A particle in a polyiamond of 34 triangles

·· ▲A ▼B ▲C ▼D ▲E ▼F ▲G ·· ··
·· ▼H ▲I ▼J ▲K ▼L ▲M ▼N ▲O ▼P
·· ▲Q ▼R ▲S ▼T ▲U ▼V ▲W ▼X ▲Y
▲Z ▼a ▲b ▼c ▲d ▼e ▲f ▼g ▲h ··

These equilateral triangles of side 1 are joined along their common edges. Bound the lowest eigenvalue λ₁ of the continuum −∇² with hard walls. How fast do the bounds converge?

Bounds are rounded outwards (lower ones down, upper ones up), and the tabulated levels μ are rounded down. Gaps and errors come from the printed numbers.

The area is 17√3/2, so Faber–Krahn gives λ₁ ≥ 1.234. Along the three lattice directions, chord lengths ℓ are at most (5, 4, 4) in I, J, K, L, M, R, S, T, U, V, c, d and e; (4, 4, 4) in C, D and E; (5, 4, 3) in N, W, f and g. Each chord costs at least π²/ℓ², |∇ψ|² is 2/3 of the three squared derivatives' sum, and no triangle, listed or not, has a smaller Σ1/ℓ² than the first, so λ₁ ≥ (2π²/3)(1/25 + 1/16 + 1/16) ≥ 1.085.

Crouzeix–Raviart functions are linear on each triangle and match only at edge midpoints. Their lowest level μ obeys μu = 16u − 4s, where s sums u over the other edges of an edge's two triangles. By Collatz–Wielandt, the largest s/u for any positive u on the 42 inner edges bounds μ from below:

edge | u | s | s/u ≤
AB | 11 | 13 + 27 = 40 | 3.637
AH | 13 | 11 + 35 = 46 | 3.539
BC | 27 | 11 + 33 + 55 = 99 | 3.667
CD | 33 | 27 + 55 + 37 = 119 | 3.607
CJ | 55 | 27 + 33 + 61 + 81 = 202 | 3.673
DE | 37 | 33 + 34 + 66 = 133 | 3.595
EF | 34 | 37 + 66 + 20 = 123 | 3.618
EL | 66 | 37 + 34 + 88 + 84 = 243 | 3.682
FG | 20 | 34 + 37 = 71 | 3.550
GN | 37 | 20 + 69 + 47 = 136 | 3.676
HI | 35 | 13 + 61 + 53 = 127 | 3.629
IJ | 61 | 55 + 35 + 53 + 81 = 224 | 3.673
IR | 53 | 35 + 61 + 36 + 62 = 194 | 3.661
JK | 81 | 55 + 61 + 88 + 93 = 297 | 3.667
KL | 88 | 66 + 81 + 93 + 84 = 324 | 3.682
KT | 93 | 81 + 88 + 82 + 90 = 341 | 3.667
LM | 84 | 66 + 88 + 69 + 86 = 309 | 3.679
MN | 69 | 37 + 84 + 86 + 47 = 254 | 3.682
MV | 86 | 84 + 69 + 87 + 75 = 315 | 3.663
NO | 47 | 37 + 69 + 24 + 41 = 171 | 3.639
OP | 24 | 47 + 41 = 88 | 3.667
OX | 41 | 47 + 24 + 52 + 26 = 149 | 3.635
QR | 36 | 53 + 17 + 62 = 132 | 3.667
Qa | 17 | 36 + 9 + 15 = 60 | 3.530
RS | 62 | 53 + 36 + 82 + 57 = 228 | 3.678
ST | 82 | 93 + 62 + 57 + 90 = 302 | 3.683
Sc | 57 | 62 + 82 + 29 + 34 = 207 | 3.632
TU | 90 | 93 + 82 + 87 + 69 = 331 | 3.678
UV | 87 | 86 + 90 + 69 + 75 = 320 | 3.679
Ue | 69 | 90 + 87 + 39 + 38 = 254 | 3.682
VW | 75 | 86 + 87 + 52 + 49 = 274 | 3.654
WX | 52 | 41 + 75 + 49 + 26 = 191 | 3.674
Wg | 49 | 75 + 52 + 30 + 22 = 179 | 3.654
XY | 26 | 41 + 52 = 93 | 3.577
Za | 9 | 17 + 15 = 32 | 3.556
ab | 15 | 17 + 9 + 29 = 55 | 3.667
bc | 29 | 57 + 15 + 34 = 106 | 3.656
cd | 34 | 57 + 29 + 39 = 125 | 3.677
de | 39 | 69 + 34 + 38 = 141 | 3.616
ef | 38 | 69 + 39 + 30 = 138 | 3.632
fg | 30 | 49 + 38 + 22 = 109 | 3.634
gh | 22 | 49 + 30 = 79 | 3.591

So μ ≥ 16 − 4×151/41 = 52/41, from ST. Liu's bound 1/λ₁ ≤ 1/μ + (0.1893h)² allows for what such functions miss on triangles of side h. With h = 1 it gives λ₁ ≥ 1.213. From above, take a continuous piecewise linear ψ with these values on the lattice with h = 1/2, where dots lie on the wall:

         ·   ·   ·   ·   ·   ·   ·
       ·   3   5   6   7   6   4   ·
     ·   3   7  10  12  12  10   6   ·   ·   ·
       ·   5  11  15  16  15  11   6   2   ·
         ·   8  14  17  17  14  10   5   ·
       ·   5  11  15  16  15  11   6   2   ·
     ·   3   7  10  12  12  10   6   ·   ·   ·
   ·   1   3   5   6   7   6   4   2   ·
 ·   ·   ·   ·   ·   ·   ·   ·   ·   ·   ·

With Σψ² = 4696 and Σψψ′ = 12803 over neighbouring pairs, λ₁ ≤ 32(14088 − 12803)/(14088 + 12803) ≤ 1.530. On finer meshes, the same two methods give:

h | edges | μ | lower | upper | gap/upper | time
1/2 | 186 | 1.41728 | 1.3995 | 1.5204 | 8.0% | 20 ms
1/4 | 780 | 1.44321 | 1.43856 | 1.47719 | 2.6% | 30 ms
1/8 | 3192 | 1.45221 | 1.45103 | 1.46402 | 0.89% | 80 ms
1/16 | 12912 | 1.4554558 | 1.455159 | 1.459741 | 0.31% | 1.0 s (also bounding λ₂ to λ₅)

Given λ₂ ≥ 3.28 from the last mesh, Lehmann–Goerisch with 2209 quartic functions narrows this to 1.457419 ≤ λ₁ ≤ 1.457435.

Against λ₁ ≈ 1.457427, halving h divides the lower bound's error by 3.07, 2.95 and 2.82 in turn, and the upper bound's by 3.19, 3.00 and 2.85. The widest corner is 300°, where ψ grows as r^(3/5), so the factor should tend to 2^(6/5) = 2.30 rather than 4.